A particle in a polyiamond of 30 triangles

·· ▼A ▲B ·· ▲C ▼D ▲E ▼F ▲G
▼H ▲I ▼J ▲K ▼L ▲M ▼N ·· ▼O
▲P ▼Q ▲R ▼S ▲T ▼U ·· ·· ··
▼V ▲W ▼X ▲Y ▼Z ▲a ▼b ·· ··
·· ·· ·· ·· ·· ▼c ▲d ·· ··

These equilateral triangles of side 1 are joined along their common edges. Bound the lowest eigenvalue λ₁ of the continuum −∇² with hard walls. Which corners limit the accuracy?

Bounds are rounded outwards (lower ones down, upper ones up), and the tabulated levels μ are rounded down. Gaps come from the printed bounds.

The area is 15√3/2, so Faber–Krahn gives λ₁ ≥ 1.398. Along the three lattice directions, chord lengths ℓ are at most (5, 4, 4) in K and Z; (5, 4, 3) in J, S and T; (4, 4, 3) in X and Y. Each chord costs at least π²/ℓ², |∇ψ|² is 2/3 of the three squared derivatives' sum, and no triangle, listed or not, has a smaller Σ1/ℓ² than the first, so λ₁ ≥ (2π²/3)(1/25 + 1/16 + 1/16) ≥ 1.085.

Crouzeix–Raviart functions are linear on each triangle and match only at edge midpoints. Their lowest level μ obeys μu = 16u − 4s, where s sums u over the other edges of an edge's two triangles. By Collatz–Wielandt, the largest s/u for any positive u on the 34 inner edges bounds μ from below:

edge | u | s | s/u ≤
AB | 12 | 42 | 3.500
BJ | 42 | 12 + 60 + 75 = 147 | 3.500
CD | 15 | 40 + 11 = 51 | 3.400
CL | 40 | 15 + 73 + 51 = 139 | 3.475
DE | 11 | 15 + 8 + 14 = 37 | 3.364
EF | 8 | 11 + 14 + 3 = 28 | 3.500
EN | 14 | 11 + 8 + 29 = 48 | 3.429
FG | 3 | 8 + 1 = 9 | 3.000
GO | 1 | 3 | 3.000
HI | 34 | 60 + 60 = 120 | 3.530
IJ | 60 | 42 + 34 + 60 + 75 = 211 | 3.517
IQ | 60 | 34 + 60 + 43 + 73 = 210 | 3.500
JK | 75 | 42 + 60 + 73 + 90 = 265 | 3.534
KL | 73 | 40 + 75 + 90 + 51 = 256 | 3.507
KS | 90 | 75 + 73 + 88 + 81 = 317 | 3.523
LM | 51 | 40 + 73 + 29 + 37 = 179 | 3.510
MN | 29 | 14 + 51 + 37 = 102 | 3.518
MU | 37 | 51 + 29 + 50 = 130 | 3.514
PQ | 43 | 60 + 17 + 73 = 150 | 3.489
PV | 17 | 43 + 15 = 58 | 3.412
QR | 73 | 60 + 43 + 88 + 67 = 258 | 3.535
RS | 88 | 90 + 73 + 67 + 81 = 311 | 3.535
RX | 67 | 73 + 88 + 35 + 40 = 236 | 3.523
ST | 81 | 90 + 88 + 50 + 58 = 286 | 3.531
TU | 50 | 37 + 81 + 58 = 176 | 3.520
TZ | 58 | 81 + 50 + 38 + 36 = 205 | 3.535
VW | 15 | 17 + 35 = 52 | 3.467
WX | 35 | 67 + 15 + 40 = 122 | 3.486
XY | 40 | 67 + 35 + 38 = 140 | 3.500
YZ | 38 | 58 + 40 + 36 = 134 | 3.527
Za | 36 | 58 + 38 + 15 + 16 = 127 | 3.528
ab | 15 | 36 + 16 = 52 | 3.467
ac | 16 | 36 + 15 + 5 = 56 | 3.500
cd | 5 | 16 | 3.200

So μ ≥ 16 − 4×205/58 = 54/29, from TZ. Liu's bound 1/λ₁ ≤ 1/μ + (0.1893h)² allows for what such functions miss on triangles of side h. With h = 1 it gives λ₁ ≥ 1.745. From above, take a continuous piecewise linear ψ with these values on the lattice with h = 1/2, where dots lie on the wall:

     ·   ·   ·       ·   ·   ·   ·   ·
       ·   1   ·   ·   3   2   1   0   ·
 ·   ·   ·   4   ·   6   6   3   ·   0   ·
   ·   4  10  12  12  10   5   ·   ·   ·
     ·  11  17  18  15   8   ·       ·
   ·   9  17  20  18  10   ·
 ·   5  12  16  16  11   ·   ·   ·
   ·   5   8   9   8   4   1   ·
     ·   ·   ·   ·   ·   1   ·
                       ·   0   ·
                         ·   ·   ·

With Σψ² = 3912 and Σψψ′ = 9978 over neighbouring pairs, λ₁ ≤ 32(11736 − 9978)/(11736 + 9978) ≤ 2.591. On finer meshes, the same two methods give:

h | edges | μ | lower | upper | gap/upper | time
1/2 | 158 | 2.178 | 2.136 | 2.583 | 17% | 9 ms
1/4 | 676 | 2.2789 | 2.267 | 2.429 | 6.7% | 20 ms
1/8 | 2792 | 2.3186 | 2.315 | 2.378 | 2.6% | 40 ms
1/16 | 11344 | 2.334 | 2.333 | 2.359 | 1.1% | 0.4 s (also bounding λ₂ to λ₅)

The finest mesh also proves λ₂ ≥ ρ = 4.72. For a normalized trial state u of energy Λ < ρ and a field σ with div σ = −Λu, let η² = ∫|σ − ∇u|². Lehmann–Goerisch gives 1/λ₁ ≤ 1/Λ + ρη²/(Λ²(ρ − Λ)).

degree | triangles | η² | lower | upper Λ | gap/upper | time
2 | 120 | 0.045 | 2.290 | 2.378 | 3.7% | 10 ms
4 | 120 | 0.012 | 2.330 | 2.354 | 1.0% | 20 ms
2 | 276, graded | 0.0063 | 2.339 | 2.352 | 0.55% | 20 ms
4 | 432, graded | 5.4×10⁻⁵ | 2.34605 | 2.346163 | 0.0048% | 50 ms

At a corner of angle θ, ψ grows as r to the power 180°/θ. With degree 4 and no grading, the small triangles that touch singular corners hold these shares of η²:

corner shared by | angle | exponent | share
BCJKL | 300° | 3/5 | 50.2%
TUZab | 300° | 3/5 | 24.9%
ABHIJ | 300° | 3/5 | 17.0%
HIPQ | 240° | 3/4 | 5.2%
YZac | 240° | 3/4 | 1.7%
EFGNO | 300° | 3/5 | 0.5%
abcd | 240° | 3/4 | 0.1%
the other seven together | – | – | 0.1%

The rest of the mesh holds 0.3%.